Two-electron density-matrix bounds for AuH₂, (7e, 5o)

The model geometry is C2v, with these bond lengths in Å: each Au–H 1.63. Angle: H1–Au–H2 130°. H is the Coulomb Hamiltonian of 7 electrons in the 5 natural orbitals of a ²B₂ CASSCF/def2-SVP (core potential on Au) solution, with 7 inner orbitals (3 a₁, 1 a₂, 2 b₁, 1 b₂) kept full. This finite model is defined by its integrals in double precision, and its lower bounds say nothing about the continuum.

Orbitals (C2v labels; main atomic weights):
1 (a₁): on Au; Au 5d 80%, Au 6s 16%
2 (b₂): σ(Au–H); Au 5d 73%, H 1s 26%
3 (a₁): σ(Au–H); H 1s 61%, Au 6s 23%
4 (b₂): σ*(Au–H); H 1s 70%, Au 5d 26%
5 (a₁): σ*(Au–H); Au 6s 55%, H 1s 34%

The determinant Φ with occupations |22210⟩ and unpaired spins up lies at −135.8511 hartree. E is H's lowest doublet eigenvalue, in millihartree (mEh) from there, and −E will be called the correlation energy. How closely does each positivity condition bound E, and what does it forbid?

Energy bounds are rounded outwards (lower ones down, upper ones up). The gaps and percentages that follow come from the printed numbers, and are rounded up where marked ≤ and down where marked ≥.

⟨H⟩ is linear in the one- and two-electron density matrices (the moments), so its minimum under conditions that every state obeys is a lower bound, here certified in interval arithmetic. The minimizing moments are called the optimum. With annihilators a, occupations n = a†a and their total N, ⟨B†B⟩ ≥ 0 for any linear combination B of monomials aa (D), a†a† (Q) or a†a (G). For aaa (T1) or a†aa (T2), the three-electron terms cancel in ⟨B†B + BB†⟩ ≥ 0. With S_z = S = 1/2, the sum rules are ⟨X(N↑ − 4)⟩ = ⟨X(N↓ − 3)⟩ = ⟨XS₊⟩ = 0 for X = 1 or a†a. They fix 6 ↑↑, 12 ↑↓ and 3 ↓↓ electron pairs, and 0, 2 and 1 hole pairs. The 249 distinct moments fill blocks of these sizes.
operators | A₁ | B₂
D, Q, ΔS_z = 0 | 13 | 12
D, Q, ΔS_z = ±1 | 4 | 6
G, ΔS_z = 0 | 26 | 24
G, ΔS_z = ±1 | 13 | 12
T1, ΔS_z = ±1/2 | 24 | 26
T1, ΔS_z = ±3/2 | 4 | 6
T2, ΔS_z = ±1/2 | 87 | 88
T2, ΔS_z = ±3/2 | 24 | 26

H couples Φ by V = 79 mEh to a function with occupations |22111⟩ that lies Δ = 675 above it, so those two alone reach about Δ/2 − √(V² + Δ²/4) = −9.1. Full CI (20 ²B₂ functions) gives a state Ψ with the leading weights |22210⟩ 0.970, |22111⟩ 0.011, |21121⟩ 0.0083, |22012⟩ 0.0039, |21202⟩ 0.0020, |20212⟩ 0.0014 and occupations 1.997, 1.985, 1.972, 1.008, 0.038. Ψ proves E ≤ −26.6209 and is numerically exact, so a lower bound's gap to that is its own slack. Among cheaper upper bounds, CISD (16 functions) gives −26.26, with excitations counted by orbital occupations.

In the ladder, Pauli caps each spin orbital at one electron. An eigenvalue is the least value of a condition's mean square over B with coefficients of norm 1, and the last column has those below −10⁻⁵ of the next two conditions, at each optimum.
conditions | E ≥ | gap | gap over −E | seconds | eigenvalues
D | −1769 | 1742.3791 | 6545% | 0.04 | Q −2.4, G −8.5
D+Pauli | −1134 | 1107.3791 | 4160% | 0.04 | Q −1.0, G −4.7
DQ | −33.39 | 6.7691 | 25% | 0.06 | G −0.021, T1 −0.028
DG | −30.05 | 3.4291 | 13% | 0.09 | Q −0.013, T1 −0.012
DQG | −26.7365 | 0.1156 | 0.43% | 0.1 | T1 −0.00093, T2 −0.0014
DQG+T1 | −26.6292 | 0.0083 | 0.031% | 0.2 | T2 −0.00011
DQG+T2 | −26.6210 | 0.0001 | ≤ 0.00038% | 0.5 | –
DQG+T1+T2 | −26.6210 | 0.0001 | ≤ 0.00038% | 0.6 | –

D alone lets orbital 3 [σ(Au–H)] hold 3.01 electrons, and Pauli closes 36% of the D gap.

The D+Pauli optimum violates Q, for example on orbitals 2 [σ(Au–H)] and 4 [σ*(Au–H)]. For B = a†₂↑a†₄↑, B†B = (1−n₂↑)(1−n₄↑) = 1 − n₂↑ − n₄↑ + n₂↑n₄↑ has the rounded mean 0.000 in Ψ, but −0.998 in that optimum. In all, Q closes 99.4% of the D+Pauli gap. Imposing this inequality alone gives E ≥ −1131, or 0.3% of the gain from Q. All of Q on these 2 orbitals gives E ≥ −1026, or 9.8% of that gain.

The DQ optimum violates G, for example on orbital 5 [σ*(Au–H)]. For B = a†₅↑a₅↓, B†B = (1−n₅↑)n₅↓ = n₅↓ − n₅↑n₅↓ has the mean 0.002 in Ψ, but −0.003 in that optimum. In all, G closes 98% of the DQ gap. Imposing this inequality alone gives E ≥ −33.07, or 4.8% of the gain from G.

The DG optimum violates Q, for example on orbitals 1 [on Au] and 2 [σ(Au–H)]. For B = a†₁↓a†₂↓, B†B = (1−n₁↓)(1−n₂↓) = 1 − n₁↓ − n₂↓ + n₁↓n₂↓ has the mean 0.001 in Ψ, but −0.006 in that optimum. In all, Q closes 97% of the DG gap. Imposing this inequality alone gives E ≥ −29.82, or 6.9% of the gain from Q. All of Q on these 2 orbitals gives E ≥ −29.78, or 8.1% of that gain.

The DQG optimum violates T1, for example on orbitals 1 [on Au], 2, 3 [σ(Au–H)] and 4, 5 [σ*(Au–H)]. Take B₁ = a₂↓a₁↓a₁↑, B₂ = a₃↓a₃↑a₂↓, B₃ = a₅↓a₅↑a₄↓ and B₄ = a₅↓a₅↑a₂↓, with {B₁†, B₃} = {B₂†, B₃} = 0 (braces are anticommutators).
rounded mean of | Ψ | DQG
{B₁†, B₁} = n₁↑n₁↓n₂↓ + (1−n₁↑)(1−n₁↓)(1−n₂↓) = 1 − n₁↑ − n₁↓ − n₂↓ + n₁↑n₁↓ + n₁↑n₂↓ + n₁↓n₂↓ | 0.98976 | 0.98942
{B₂†, B₂} = n₂↓n₃↑n₃↓ + (1−n₂↓)(1−n₃↑)(1−n₃↓) | 0.97161 | 0.97175
{B₃†, B₃} = n₄↓n₅↑n₅↓ + (1−n₄↓)(1−n₅↑)(1−n₅↓) | 0.97067 | 0.97099
{B₄†, B₄} = n₂↓n₅↑n₅↓ + (1−n₂↓)(1−n₅↑)(1−n₅↓) | 0.00476 | 0.00468
{B₁†, B₂} = [n₂↓ + (1−n₂↓)]a†₁↑a†₁↓a₃↓a₃↑ = a†₁↑a†₁↓a₃↓a₃↑ | 0.00166 | 0.00173
{B₁†, B₄} = [n₂↓ + (1−n₂↓)]a†₁↑a†₁↓a₅↓a₅↑ = a†₁↑a†₁↓a₅↓a₅↑ | −0.02505 | −0.02582
{B₂†, B₄} = [n₂↓ + (1−n₂↓)]a†₃↑a†₃↓a₅↓a₅↑ = a†₃↑a†₃↓a₅↓a₅↑ | −0.06161 | −0.06211
{B₃†, B₄} = [n₅↑n₅↓ − (1−n₅↑)(1−n₅↓)]a†₄↓a₂↓ = −(1 − n₅↑ − n₅↓)a†₄↓a₂↓ | 0.01213 | 0.01378
For B = 2B₁ + 4B₂ − B₃ + 61B₄, the last column gives ⟨B†B + BB†⟩ = 4×0.98942 + 16×0.97175 + 0.97099 + 3721×0.00468 + 16×0.00173 − 244×0.02582 − 488×0.06211 − 122×0.01378 = −0.37229, against 0.55625 in Ψ. In all, T1 closes 93% of the DQG gap. Imposing this 4×4 block alone gives E ≥ −26.7285, or 7.5% of the gain from T1.

The DQG optimum violates T2, for example on orbitals 2, 3 [σ(Au–H)] and 4, 5 [σ*(Au–H)]. Take B₁ = a†₅↑a₃↓a₂↓, B₂ = a†₃↑a₅↓a₄↓ and B₃ = a†₃↑a₄↓a₃↓, with {B₁†, B₂} = 0.
rounded mean of | Ψ | DQG
{B₁†, B₁} = n₂↓n₃↓(1−n₅↑) + (1−n₂↓)(1−n₃↓)n₅↑ = n₅↑ + n₂↓n₃↓ − n₂↓n₅↑ − n₃↓n₅↑ | 0.97068 | 0.97104
{B₂†, B₂} = (1−n₃↑)n₄↓n₅↓ + n₃↑(1−n₄↓)(1−n₅↓) | 0.97067 | 0.97074
{B₃†, B₃} = (1−n₃↑)n₃↓n₄↓ + n₃↑(1−n₃↓)(1−n₄↓) | 0.00626 | 0.00597
{B₁†, B₃} = [n₃↓ + (1−n₃↓)]a†₂↓a†₃↑a₅↑a₄↓ = a†₂↓a†₃↑a₅↑a₄↓ | 0.06596 | 0.06574
{B₂†, B₃} = −[(1−n₃↑)n₄↓ − n₃↑(1−n₄↓)]a†₅↓a₃↓ = (n₃↑ − n₄↓)a†₅↓a₃↓ | −0.04112 | −0.04078
For B = 2B₁ − B₂ − 27B₃, the last column gives ⟨B†B + BB†⟩ = 4×0.97104 + 0.97074 + 729×0.00597 − 108×0.06574 − 54×0.04078 = −0.09501, against 0.07277 in Ψ. In all, T2 closes 99.9% of the DQG gap. Imposing this 3×3 block alone gives E ≥ −26.7256, or 9.4% of the gain from T2. All of T2 on these 4 orbitals gives E ≥ −26.6541, or 71% of that gain.

T2 closes 99% of the DQG+T1 gap. Its eigenvalue −0.00011 at that optimum belongs to B = 0.30 a†₂↓a₃↓a₁↓ + 0.29 a†₂↓a₅↓a₃↓ + 0.28 a†₃↑a₄↑a₃↓ − 0.25 a†₃↓a₅↓a₂↓ − 0.22 a†₂↑a₅↓a₃↑ + …

The optima's moments, here and above, are uncertified. In this selection, n with no arrow counts both spins, and S is an orbital's spin.
rounded mean of | Ψ | DQG+T1+T2 | DQG+T1 | DQG | DQ
n₁ | 1.997 | 1.997 | 1.997 | 1.997 | 1.988
n₂ | 1.985 | 1.985 | 1.985 | 1.985 | 1.977
n₃ | 1.972 | 1.972 | 1.972 | 1.972 | 1.967
n₄ | 1.008 | 1.008 | 1.008 | 1.008 | 1.029
n₅ | 0.038 | 0.038 | 0.038 | 0.038 | 0.040
a†₅↑a†₅↓a₃↓a₃↑ | −0.062 | −0.062 | −0.062 | −0.062 | −0.071
a†₅↑a†₅↓a₂↓a₂↑ | −0.037 | −0.037 | −0.037 | −0.037 | −0.049
a†₅↑a†₅↓a₁↓a₁↑ | −0.025 | −0.025 | −0.025 | −0.026 | −0.058
S₂·S₃ | −0.006 | −0.006 | −0.006 | −0.006 | −0.009
S₃·S₄ | −0.006 | −0.006 | −0.006 | −0.006 | −0.006

So −26.6210 ≤ E ≤ −26.6209. CISD provably holds at least 26.26/26.7365 ≥ 98.2% of the correlation energy by DQG, and 26.26/26.6210 ≥ 98.6% by DQG+T1+T2.